Certifying the spin gap of a cuboctahedron in the Hubbard model

The 12 sites have one orbital each, and the 24 bonds are 1–2–3, 4–5, 6–7, 8–9–10, 11–12, 1–3, 1–4, 1–5, 2–6, 2–8, 3–9, 3–10, 4–6, 4–7, 5–10, 5–12, 6–8, 7–11, 7–12, 8–11, 9–11 and 10–12. The Hamiltonian is H = −t Σ hᵢⱼ + U Σ nᵢ↑nᵢ↓, where hᵢⱼ = Σσ (c†ᵢσ cⱼσ + h.c.) hops along a bond. Here t = −1 and U = 4, so energies are in units of |t|.

For 13 electrons in this finite lattice model, E(S) is the lowest energy with total spin S. Which spin lies lowest, and by how much?

Bounds are rounded outwards (lower ones down, upper ones up, after a tiny safety margin that can shift even round values). Gaps and ratios come from the rounded numbers.

The one-electron levels are −2 (five times), 0 (three times), 2 (three times) and 4, so 13 free electrons leave an open shell, with three in the three orbitals at 0. That level is spanned by |3⟩ − |5⟩ + |7⟩ − |8⟩, |1⟩ − |6⟩ − |10⟩ + |11⟩ and |2⟩ − |4⟩ − |9⟩ + |12⟩. The table has the first four of the six possible spins.

S | multiplets | free electrons | E(S) ≤ (Lanczos vector)
1/2 | 339,768 | −20.00 | −8.763
3/2 | 283,140 | −20.00 | −8.534
5/2 | 94,380 | −16.00 | −6.204
7/2 | 13,728 | −12.00 | −3.846

The trial states suggest Δ = E(3/2) − E(1/2) ≈ 0.229, but a positive lower bound on Δ needs a lower bound on E(3/2) above −8.763. We minimize ⟨H⟩ over moments for which ⟨A†B⟩ is a positive semidefinite matrix, and verify the dual solution in interval arithmetic. The sector enters as ⟨A†Z⟩ = 0 for Z = Σnᵢ − 13 and the total Sᶻ − S and S⁺, which annihilate a multiplet's top state. Moments are averaged over the 48 permutations of the sites that preserve H. Rung 0 draws A and B from 1, cᵢσ, nᵢ, nᵢ↑nᵢ↓, cᵢ↑cᵢ↓ and the spins Sᵢ, and each later rung adds a family, all together with adjoints, spin-rotated images and i ↔ j.

rung | added | moments | seconds | E(1/2) ≥ | E(3/2) ≥ | Δ ≥ | Δ ≤
0 | – | 43 and 43 | 0.2 | −16.001 | −16.001 | −7.238 | 7.467
1 | nᵢ↓cᵢ↑ on the 12 sites | 59 and 59 | 0.2 | −10.479 | −9.806 | −1.043 | 1.945
2 | Sᶻᵢcⱼ↑ + S⁻ᵢcⱼ↓ on the 24 bonds | 164 and 164 | 0.7 | −9.563 | −9.136 | −0.373 | 1.029
3 | Sᶻᵢcₖ↑ + S⁻ᵢcₖ↓ on the 36 pairs i, k two bonds apart | 480 and 480 | 3.7 | −9.290 | −8.966 | −0.203 | 0.756
4 | c†ⱼ↓cᵢ↑cᵢ↓ on the 24 bonds | 744 and 744 | 9.7 | −9.288 | −8.955 | −0.192 | 0.754
5 | nᵢcⱼ↑ on the 24 bonds | 1073 and 1073 | 25 | −9.268 | −8.889 | −0.126 | 0.734
6 | c†ᵢσ cⱼσ′ and cᵢσ cⱼσ′ on the 24 bonds | 1201 and 1201 | 36 | −9.263 | −8.886 | −0.123 | 0.729

No rung proves Δ > 0: the last leaves 0.352 between the bounds on E(3/2), which is 1.5 times the expected gap. The differences of each rung's two lower bounds, 0.673, 0.427, 0.324, 0.333, 0.379 and 0.377 from rung 1 on, are only estimates. At rung 6, a rotation-invariant mixture with only ⟨S²⟩ ≥ 15/4 has 565 moments and gives E(3/2) ≥ −9.242, a loss of 0.356. Keeping Sᶻ = 3/2 but dropping the condition on S⁺ gives −8.886, with no loss at these digits.

Some uncertified moments at rung 6, beside the symmetry-averaged trial states', are:

moment | S = 1/2, optimum | S = 1/2, trial | S = 3/2, optimum | S = 3/2, trial
⟨Sᶻ₁⟩ | 0.042 | 0.042 | 0.125 | 0.125
⟨h₁₂⟩ | −0.753 | −0.751 | −0.744 | −0.752
electrons per orbital at −2.000 | 1.911 | 1.909 | 1.902 | 1.909
electrons per orbital at 0.000 | 1.003 | 1.002 | 0.997 | 1.004
electrons per orbital at 2.000 | 0.119 | 0.124 | 0.141 | 0.123
electrons per orbital at 4.000 | 0.080 | 0.078 | 0.076 | 0.075

For other values of U the first rungs give these lower bounds on Δ.

U | E(1/2) ≤ | E(3/2) ≤ | difference | rung 1 | rung 2 | rung 3 | rung 4 | rung 5 | rung 6
−8 | −56.748 | −52.404 | 4.344 | 1.911 | 2.266 | 2.542 | 2.766 | 3.450 | 3.478
−2 | −27.731 | −27.090 | 0.641 | 0.262 | 0.346 | 0.422 | 0.450 | 0.542 | 0.545
1 | −16.804 | −16.778 | 0.026 | −0.083 | −0.036 | −0.017 | −0.014 | −0.001 | 0.000
2 | −13.874 | −13.787 | 0.087 | −0.323 | −0.123 | −0.058 | −0.052 | −0.017 | −0.016
8 | −1.071 | −0.740 | 0.331 | −1.879 | −0.821 | −0.558 | −0.536 | −0.414 | −0.406
16 | 9.575 | 9.821 | 0.246 | −1.871 | −0.949 | −0.743 | −0.622 | −0.506 | −0.502